18 strictly correlated electrons in a dome-shaped dot with an exponential core

In the continuous plane, 18 electrons have a density ρ that is the sum of a part ∝ exp(−2r), holding 3, and a part ∝ (1 − r²/100)³ for r < 10, holding 15. Pairs at distance d repel with w = 1/d − 1/√(d² + 16). V is the least mean repulsion of any plan, a joint distribution of the 18 positions with density ρ.

Bounds on V are rounded outwards (lower ones down, upper ones up), and percentages come from the printed numbers unless stated otherwise.

A first bound uses only ∫r²ρ = 3·1.5 + 15·20 = 304.5. As Σ_{i<j} d² = 18Σ|r_i|² − |Σr_i|², the mean d² of the 153 pairs is at most (2/17)·304.5 ≈ 35.8, and since w is falling and convex in d², V is at least 153 times w at that d²: V ≥ 4.3.

Upper bounds. The mean number N(r) within r is 1, 2, … at r = 0.521, 0.868, 1.23, 1.61, 2.01, 2.39, 2.76, 3.12, 3.47, 3.82, 4.17, 4.53, 4.90, 5.31, 5.76, 6.29, 7.01. Cut ρ into 1800 thin annuli of equal weight, deal them into 100 equally likely configurations, optimize each one's angles and rotate it at random. Placing electrons at N(r) = t, 1 + t, 2 + t, … for 0 < t < 1 gives V ≤ 13.3081, the zigzag t, 2 − t, 2 + t, 4 − t, 4 + t, … gives 13.2106, and annealing the deal gives 13.1818 (14 s).

Lower bounds. Suppose w ≥ g = u(r) + u(r′) + Σ_{l≤L} K_l(r, r′) cos lθ at all radii and mutual angles θ, where each kernel K_l is positive semidefinite. Summed over all pairs and self-pairs, its term is a sum of squared multipole moments, which average at least those of ρ (zero for l > 0). So V ≥ 17∫ρu + ½∬ρρK₀ − ½Σ∫ρK_l(r, r). A semidefinite program finds g in 20 radial splines, and interval arithmetic checks it everywhere, lowering it slightly where needed. Gaps to the best plan are relative to its repulsion:
L | unknowns | V ≥ | gap | time | g at r = r′ = 3.5
0 | 210 | 7.1799 | 46% | 5 s | 0.0188
1 | 420 | 10.6434 | 19% | 8 s | 0.0445 + 0.0444 cos θ
2 | 630 | 12.1097 | 8.1% | 10 s | 0.0691 + 0.0826 cos θ + 0.0323 cos 2θ
3 | 840 | 12.7500 | 3.3% | 12 s | 0.0882 + 0.1114 cos θ + 0.0548 cos 2θ + 0.0193 cos 3θ
4 | 1050 | 13.0182 | 1.2% | 15 s | 0.1019 + 0.1328 cos θ + 0.0719 cos 2θ + 0.0325 cos 3θ + 0.0103 cos 4θ
6 | 1470 | 13.1526 | 0.22% | 23 s | 0.1154 + 0.1552 cos θ + 0.0901 cos 2θ + 0.0469 cos 3θ + 0.0214 cos 4θ + 0.0080 cos 5θ + 0.0019 cos 6θ
8 | 1890 | 13.1574 | 0.19% | 29 s | 0.1168 + 0.1575 cos θ + 0.0922 cos 2θ + 0.0488 cos 3θ + 0.0229 cos 4θ + 0.0090 cos 5θ + 0.0027 cos 6θ + 0.0005 cos 7θ
12 | 2730 | 13.1586 | 0.18% | 64 s | 0.1166 + 0.1570 cos θ + 0.0916 cos 2θ + 0.0483 cos 3θ + 0.0226 cos 4θ + 0.0089 cos 5θ + 0.0026 cos 6θ + 0.0005 cos 7θ + 0.0001 cos 8θ + 0.0002 cos 9θ + 0.0002 cos 10θ + 0.0001 cos 11θ
Terms of g under 0.00005 in size are left out.

So 13.1586 ≤ V ≤ 13.1818. What follows is uncertified. In the best plan, multipole fluctuations account for 4% of the unrounded gap (l = 0), 7% (l = 1), 8% (l = 2), 4% (l = 3), 3% (l = 4), 3% (l = 5) and 2% (l = 6). The rest is any other l, w − g on the plan's pairs, and discretization.

The bound's derivative approximates the Kantorovich potential v = δV/δρ; a trap −v would balance the repulsion. The last three columns are averages over the best plan, for an electron at r and for the count within r:
r | N(r) | ρ | v − v(8.1) | outward force | distance to nearest neighbour | count's variance
0.2 | 0.21 | 1.5 | 4.03 | 0.67 | 1.0 | 0.2
0.37 | 0.59 | 1.1 | 3.88 | 1.0 | 1.0 | 0.2
1 | 2.37 | 0.44 | 3.07 | 1.3 | 1.1 | 0.3
1.7 | 4.22 | 0.24 | 2.30 | 0.92 | 1.4 | 0.5
2.5 | 6.29 | 0.17 | 1.68 | 0.64 | 1.9 | 0.7
3.1 | 7.94 | 0.14 | 1.34 | 0.52 | 2.3 | 0.4
3.8 | 9.95 | 0.12 | 1.01 | 0.43 | 2.5 | 0.4
4.5 | 11.93 | 0.097 | 0.738 | 0.36 | 2.8 | 0.3
5.2 | 13.75 | 0.074 | 0.513 | 0.29 | 3.0 | 0.5
6 | 15.48 | 0.050 | 0.312 | 0.22 | 3.3 | 0.7
7.4 | 17.37 | 0.018 | 0.0766 | 0.13 | 4.0 | 0.4
8.1 | 17.79 | 0.0078 | 0 | 0.096 | 4.6 | 0.2

How closely the rounded series for g follow w at r = r′ = 3.5:
θ | w | L = 1 | L = 2 | L = 4 | L = 12
15° | 0.8507 | 0.0874 | 0.1769 | 0.3206 | 0.3947
30° | 0.3242 | 0.0830 | 0.1568 | 0.2477 | 0.2765
45° | 0.1656 | 0.0759 | 0.1275 | 0.1625 | 0.1651
60° | 0.0976 | 0.0667 | 0.0943 | 0.0947 | 0.0967
75° | 0.0636 | 0.0560 | 0.0625 | 0.0562 | 0.0634
90° | 0.0449 | 0.0445 | 0.0368 | 0.0403 | 0.0449
105° | 0.0340 | 0.0330 | 0.0197 | 0.0334 | 0.0340
120° | 0.0273 | 0.0223 | 0.0117 | 0.0269 | 0.0272
150° | 0.0206 | 0.0060 | 0.0137 | 0.0177 | 0.0206
180° | 0.0188 | 0.0001 | 0.0188 | 0.0188 | 0.0187

Each program's dual is a relaxed pair distribution. In any plan 18 + 2⟨Σ_{i<j} cos lθ⟩ is a mean square, but these distributions need to keep it nonnegative only for l ≤ L:
l | L = 1 | L = 2 | L = 4 | L = 12 | plan
1 | 0.4 | 0.2 | 0.3 | 0.3 | 0.6
2 | −278 | 1.8 | 0.7 | 0.4 | 0.5
3 | 66 | −257 | 5 | 4 | 2.5
4 | 296 | 81 | 4 | 4 | 4
5 | −57 | 34 | −170 | 10 | 11
6 | −230 | 248 | 96 | 21 | 13